Exactly solvable pieces for the spin-1/2 Heisenberg model on the square-hexagon-dodecagon lattice, J = (3/4, 1, −3/4)

Spins 1/2 sit on the infinite square-hexagon-dodecagon lattice (4.6.12). Its 2D cell has twelve sites (A1 to A12), and A10(−1,1) is A10 shifted by (−1,1) cells. Each cell's 18 bonds form three symmetry classes:
class 1, J₁ = 3/4: A1–A4, A2–A3, A5–A6, A7–A9, A8–A11, A10–A12 (making dimers)
class 2, J₂ = 1: A1–A2, A3–A4, A5–A11, A6–A8, A7–A10, A9–A12 (making dimers)
class 3, J₃ = −3/4: A1–A5, A2–A10(−1,1), A3–A8(0,1), A4–A9, A6–A7, A11–A12(−1,0) (making dimers)
H = Σ J Sᵢ·Sⱼ counts each bond once, with ħ = 1. Bound the ground-state energy per site, e.

Decimal bounds are rounded outwards (lower ones down, upper ones up). Gaps and percentages come from the printed numbers.

Let cₖ be the mean of ⟨S·S⟩ over class k. The classes have 1/2, 1/2 and 1/2 bonds per site, so e = (3/8)c₁ + (1/2)c₂ − (3/8)c₃. An operator inequality on a small piece, averaged over its symmetry copies, constrains c₁, c₂ and c₃ in any state. Minimizing e under such constraints gives a lower bound. A piece's sites are numbered as listed, and a sum of spins shares its letter with its quantum number.

Single bonds allow −3/4 ≤ c₁, c₂, c₃ ≤ 1/4, so e ≥ −3/4, with the optimum c = (−3/4, −3/4, 1/4).

Stars.
(a) On the two-arm star {A1, A2, A4}, K = S₂+S₃ and T = S₁+K give S₁·K = (1/2)T(T+1) − (1/2)K(K+1) − 3/8, with minimum −1 at (K, T) = (1, 1/2) (next 0 at (0, 1/2), then 1/2 at (1, 3/2)). Its bonds 1–3 (class 1) and 1–2 (class 2) give c₁ + c₂ ≥ −1, which the last optimum's −3/2 violates.
By c₂ ≥ −3/4, c₃ ≤ 1/4 and (a), e = (1/8)c₂ + (3/8)(−c₃) + (3/8)(c₁ + c₂) ≥ −3/32 − 3/32 − 3/8 = −9/16, now at c = (−1/4, −3/4, 1/4).

Complete multipartite pieces.
(b) On the square {A1, A3, A2, A4} (opposite corners first), K = S₁+S₂, L = S₃+S₄ and T = K+L give K·L = (1/2)T(T+1) − (1/2)L(L+1) − (1/2)K(K+1), with minimum −2 at (K, L, T) = (1, 1, 0) (next −1 at (1, 1, 1)). Its bonds 1–4, 2–3 (class 1) and 1–3, 2–4 (class 2) give 2c₁ + 2c₂ ≥ −2, which the last optimum's −2 just meets.
They gain nothing, as c = (−1/4, −3/4, 1/4) still satisfies the one inequality kept for these pieces.

Trial states give upper bounds.
Point the spins in a plane, with A1 at 0°, A2 at 180°, A3 at 30°, A4 at 210°, A5 at 330°, A6 at 120°, A7 at 90°, A8 at 300°, A9 at 240°, A10 at 270°, A11 at 150°, A12 at 60°, and turn them by 240° and 120° per cell along the two axes. Then c₁ = (1/4)cos 150°, c₂ = (1/4)cos 180° and c₃ = (1/4)cos 30°, so e ≤ −0.2873.
Put A2, A4, A6, A9, A10 and A11 down and A1, A3, A5, A7, A8 and A12 up in every cell. Then 6 of 6, 6 of 6 and 2 of 6 bonds are antiparallel, so c = (−1/4, −1/4, 1/12) and e ≤ −1/4 = −0.25.
On each antiparallel bond of class 1 or 2, with i up and j down, now apply exp(−2iθ SˣᵢSʸⱼ), and write s = sin θ, u = cos θ. These gates commute, and a partner of spin S shortens a site's mean spin by u^(2S). Summing 2S over a site's partners gives m = 2. With g = uᵐ⁻¹, a gated bond's ⟨S·S⟩ is multiplied by gᵢgⱼ + s(gᵢ + gⱼ), and any other's by u^(2S) for each partner that its ends don't share:
  c₁ = −(1/4)u² − (1/2)su
  c₂ = −(1/4)u² − (1/2)su
  c₃ = (1/12)u⁴
At s = 0.49, c ≈ (−0.4035, −0.4035, 0.0481) and e ≤ −0.3711.
Or isolate the bonds {A1, A2}, {A3, A4}, {A5, A11}, {A6, A8}, {A7, A10} and {A9, A12}, repeated in every cell. Rotation-averaged ground states make all other bonds vanish. So e ≤ (−6 × 3/4)/12 = −3/8 = −0.375.

Each row keeps the pieces above it, except in the last column. Gaps run from the exact fractions above to the −3/8 of the product of pieces, relative to its magnitude.
pieces added | inequalities kept for these pieces (the strongest for each left side) | e ≥ | gap | e ≥ from these and single bonds
single bonds | 6 | −0.7500 | 100% | −0.7500
stars | 4 | −0.5625 | 50% | −0.5625
complete multipartite pieces | 1 | −0.5625 | 50% | −0.5625
The last column also rests on:
  for complete multipartite pieces, e = (1/8)c₂ + (3/8)(−c₃) + (3/16)(2c₁ + 2c₂) ≥ −3/32 − 3/32 − 3/8 = −9/16
Of the inequalities kept in all rows together, three aren't printed above, as no bound in the table needs them.

So −0.5625 ≤ e ≤ −0.3750. The product of pieces, with c = (0, −3/4, 0), leaves slack 0 in c₂ ≥ −3/4, 1/4 in c₃ ≤ 1/4 and 1/4 in (a). Multiplied by 1/8, 3/8 and 3/8, that is 0%, 50% and 50% of the gap of 3/16. With e ≤ −3/8, the inequalities above force c₂ ≤ 0.000; c₃ ≥ −0.250.